How low can the lattice energy of rigid-ion KZnF₃ be, over all crystal structures?

Ions are modelled as classical hard spheres with central point charges: K⁺ of radius 1.4 Å, Zn²⁺ of radius 0.6 Å and F⁻ of radius 1.35 Å. Two ions that don't overlap have the energy Z_i Z_j/r, with r in Å, so the unit is e²/(4πε₀ Å), about 14.4 eV. The radii only define a model, which needn't reproduce a real compound. Bound E₀, the infimum of the Ewald energy per formula unit over all periodic arrangements with the composition KZnF₃, at any density and with any cell.

Bounds are rounded outwards (lower ones down, upper ones up), and the separate crystals' energies up. Gaps come from the printed bounds.

Onsager spreads each charge over its ion's surface. By Newton's theorem no pair energy changes, and the total with the self-energies Z²/(2R) is a nonnegative field energy. So E₀ ≥ −(1/1.4 + 4/0.6 + 3/1.35)/2 ≈ −(0.7143 + 6.6667 + 2.2222)/2 ≥ −4.81. Shells of like sign may overlap, since that only lowers their repulsion. So the cations' shells can grow by δ if the anions' shrink by δ. The best δ solves 1/(1.4 + δ)² + 4/(0.6 + δ)² = 3/(1.35 − δ)², and δ = 0.46 gives E₀ ≥ −(1/1.86 + 4/1.06 + 3/0.89)/2 ≈ −(0.537634 + 3.773585 + 3.370787)/2 ≥ −3.842.

The contact distances are K–K 2.8, K–Zn 2, K–F 2.75, Zn–Zn 1.2, Zn–F 1.95, F–F 2.7, and the radius ratios are 1.04 and 0.44. Each structure type (or its antitype) below has its free parameters tuned within a range and is shrunk until ions touch. Only the nearest shells are listed.
type | F around K | F around Zn | touching, to 0.5% | volume (Å³) | E, at most
cubic perovskite | 12 at 2.76, 24 at 4.78 | 6 at 1.95, 24 at 4.36 | K–F, Zn–F | 59.3 | −3.173
tilted perovskite (c/a = 2.38) | 9 at 2.75, 3 at 2.86 | 6 at 1.97, 6 at 4.32 | K–F | 60.6 | −3.149
BaNiO₃ (c/a = 0.83) | 6 at 2.81, 6 at 2.89 | 6 at 1.95, 6 at 3.85 | Zn–F, F–F | 64.3 | −2.974
ilmenite (c/a = 3.5) | 6 at 2.75, 3 at 3.67 | 3 at 1.95, 3 at 2.20 | K–F, Zn–F | 81.1 | −2.949
The first is Pm-3m with a = 3.900, K at (0, 0, 0), Zn at (1/2, 1/2, 1/2), F at (0, 1/2, 1/2). Separate crystals, KF (CsCl type, −0.6409) + ZnF₂ (rutile type, −2.4443), give −3.085.
The cubic perovskite type lies 0.669 above the better smearing bound. No shells overlap in it, so all of that is field energy.

More generally, replace each pair energy by a smooth h_ij(r) that is no larger beyond contact. If the matrix of Fourier transforms ĥ_ij(k) is positive semidefinite, the sum of h over all pairs and self-pairs is a sum of squares over k, so E₀ ≥ −[h_KK(0) + h_ZnZn(0) + 3h_FF(0)]/2. A semidefinite program takes h_ij as a Gaussian-smoothed pair energy plus a polynomial in r² times a Gaussian, and interval arithmetic verifies it. Its dual is the relaxed optimum, a set of neighbour shells (uncertified, and counted only above 0.02 neighbours) that no crystal need have. Gaps are relative to the best lattice energy found.
method | F touching K | F touching Zn | h_KK(0), h_ZnZn(0), h_FF(0) | lower bound | gap | seconds (per Gaussian width)
ionic radii | – | – | 0.714, 6.667, 0.741 | −4.81 | 52% | –
shifted radii | – | – | 0.538, 3.774, 1.124 | −3.842 | 21% | –
degree 3 | 2.99 | 10.2 | 0.490, 2.967, 1.130 | −3.424 | 7.9% | 0.5
degree 7 | 3.47 | 8.96 | 0.4513, 2.8222, 1.1271 | −3.328 | 4.9% | 0.6
degree 15 | 3.71 | 8.72 | 0.4502, 2.8335, 1.1143 | −3.314 | 4.4% | 1.8
degree 23 | 3.71 | 8.72 | 0.450, 2.833, 1.114 | −3.313 | 4.4% | 3.0
So −3.313 ≤ E₀ ≤ −3.173.

nearest shells | relaxed optimum | cubic perovskite type
K around K | 8.14 at 6.87, 4.5 at 7.82 | 6 at 3.90, 12 at 5.52
Zn around K | 4.47 at 3.88, 5.93 at 6.01 | 8 at 3.38, 24 at 6.47
F around K | 3.71 at 2.75, 4.91 at 4.32 | 12 at 2.76, 24 at 4.78
Zn around Zn | 11.6 at 3.10, 0.78 at 3.81 | 6 at 3.90, 12 at 5.52
F around Zn | 8.72 at 1.95, 15.3 at 3.45 | 6 at 1.95, 24 at 4.36
F around F | 12 at 2.70, 10.7 at 4.07 | 8 at 2.76, 6 at 3.90
Without the hard cores between like charges, the bound falls to −3.435, and the optimum has F–F pairs at 2.34.

By the same method, KF + ZnF₂ has at least −3.163 in any pair of structures. The cubic perovskite type is lower by at least 0.01, which proves that mixing pays in this model.